A two-dimensional donor in a lens-shaped cavity

Hard parabolas keep an electron to r + z < 3 and r − z < 8, with H = −½∇² − 1/r, in effective atomic units. Enclose E, the lowest level that is odd in y, in the continuum (y, z) plane.

Bounds are rounded outwards (lower ones down, upper ones up), as are the least and greatest ratios before they are added. Gaps come from the printed numbers.

The cavity runs from z = −4 to 1.5, so the free atom gives E ≥ −2/9. The disc of radius 1.5 about the nucleus fits inside, so a local-energy bound in it gives E ≤ 1.848. The disc of radius 5.5 contains the cavity, so a local-energy bound in it gives E ≥ −0.1935.

With ξ = r + z, η = r − z and ψ = y f(ξ)g(η), r(H − ε)ψ/ψ = α(ξ) + β(η) − 1, where
  αf = −ξf″ − 1.5f′ − ½εξf,
  βg = −ηg″ − 1.5g′ − ½εηg.
For positive f and g that vanish at the wall, min α + min β ≥ 1 proves E ≥ ε, and max α + max β ≤ 1 proves E ≤ ε, since (H − ε)ψ/ψ then has one sign (Barta). Put ξ = 3t in f and η = 8t in g, with derivatives in t from now on. When a quotient's numerator and denominator are expanded in t^j(1 − t)^(n − j), it is a weighted mean of the ratios of their coefficients.

At ε = 0.078:
  αf = −(1/3)t f″ − 0.5f′ − 0.117t f, and a finite α needs f″(1) = −(3/2)f′(1),
  f = (1 − t)(224 − 130t + 23t² − t³) = 224 − 354t + 153t² − 24t³ + t⁴,
  α = (177 − 104.208t + 21.21t² − 2.691t³ + 0.117t⁴)/(224 − 130t + 23t² − t³),
  with ratios 177/224 ≈ 0.79018, 603.792/766 ≈ 0.78824, 770.586/977 ≈ 0.78873, 435.105/551 ≈ 0.78966, 91.428/116 ≈ 0.78817.
  βg = −0.125t g″ − 0.1875g′ − 0.312t g, and a finite β needs g″(1) = −(3/2)g′(1),
  g = (1 − t)(37 − 5t − 11t² + 3t³) = 37 − 42t − 6t² + 14t³ − 3t⁴,
  β = (7.875 + 0.081t − 5.19t² + 3.432t³ − 0.936t⁴)/(37 − 5t − 11t² + 3t³),
  with ratios 7.875/37 ≈ 0.21284, 31.581/143 ≈ 0.22085, 42.303/196 ≈ 0.21583, 24.795/114 ≈ 0.21750, 5.262/24 ≈ 0.21925.
Since 0.7881 + 0.2128 > 1, E ≥ 0.078.

At ε = 0.085:
  αf = −(1/3)t f″ − 0.5f′ − 0.1275t f,
  f = (1 − t)(54 − 31t + 5t²) = 54 − 85t + 36t² − 5t³,
  α = (42.5 − 24.385t + 3.9525t² − 0.6375t³)/(54 − 31t + 5t²),
  with ratios 42.5/54 ≈ 0.78704, 103.115/131 ≈ 0.78714, 82.6825/105 ≈ 0.78745, 21.43/28 ≈ 0.76536.
  βg = −0.125t g″ − 0.1875g′ − 0.34t g,
  g = (1 − t)(55 − 7t − 16t² + 4t³) = 55 − 62t − 9t² + 20t³ − 4t⁴,
  β = (93/8 − 1.45t − 6.62t² + 5.44t³ − 1.36t⁴)/(55 − 7t − 16t² + 4t³),
  with ratios (93/8)/55 ≈ 0.21136, 45.05/213 ≈ 0.21150, 58.78/293 ≈ 0.20061, 34.35/171 ≈ 0.20088, 7.635/36 ≈ 0.21208.
Since 0.7875 + 0.2121 < 1, E ≤ 0.085.

Polynomials fitted to flatten α and β do better, and are checked exactly. Numerical solutions guide the fits and each ε. The ranges are taken at ε ≈ E, and gaps are relative to the rise 0.304 above the free level. Degree 2 gave no enclosure.
degree | range of α | range of β | lower | upper | relative gap | seconds
3 | 0.0064 | 0.052 | 0.067 | 0.116 | 0.16 | 0.2
4 | 9.2e-4 | 0.0026 | 0.0803 | 0.0827 | 0.0079 | 0.1
6 | 2.8e-7 | 1.2e-5 | 0.0815579 | 0.0815657 | 2.6e-5 | 0.1
8 | 4.4e-11 | 2.8e-8 | 0.081561771 | 0.081561789 | 5.9e-8 | 0.2
α and β approach the separation constants 0.7877 and 0.2123 (uncertified).

Varying the limit on r + z:
limit on r + z | lower | upper
2.1 | 0.29980 | 0.29981
2.7 | 0.13912 | 0.13913
3 | 0.08156 | 0.08157
4.2 | −0.06180 | −0.06179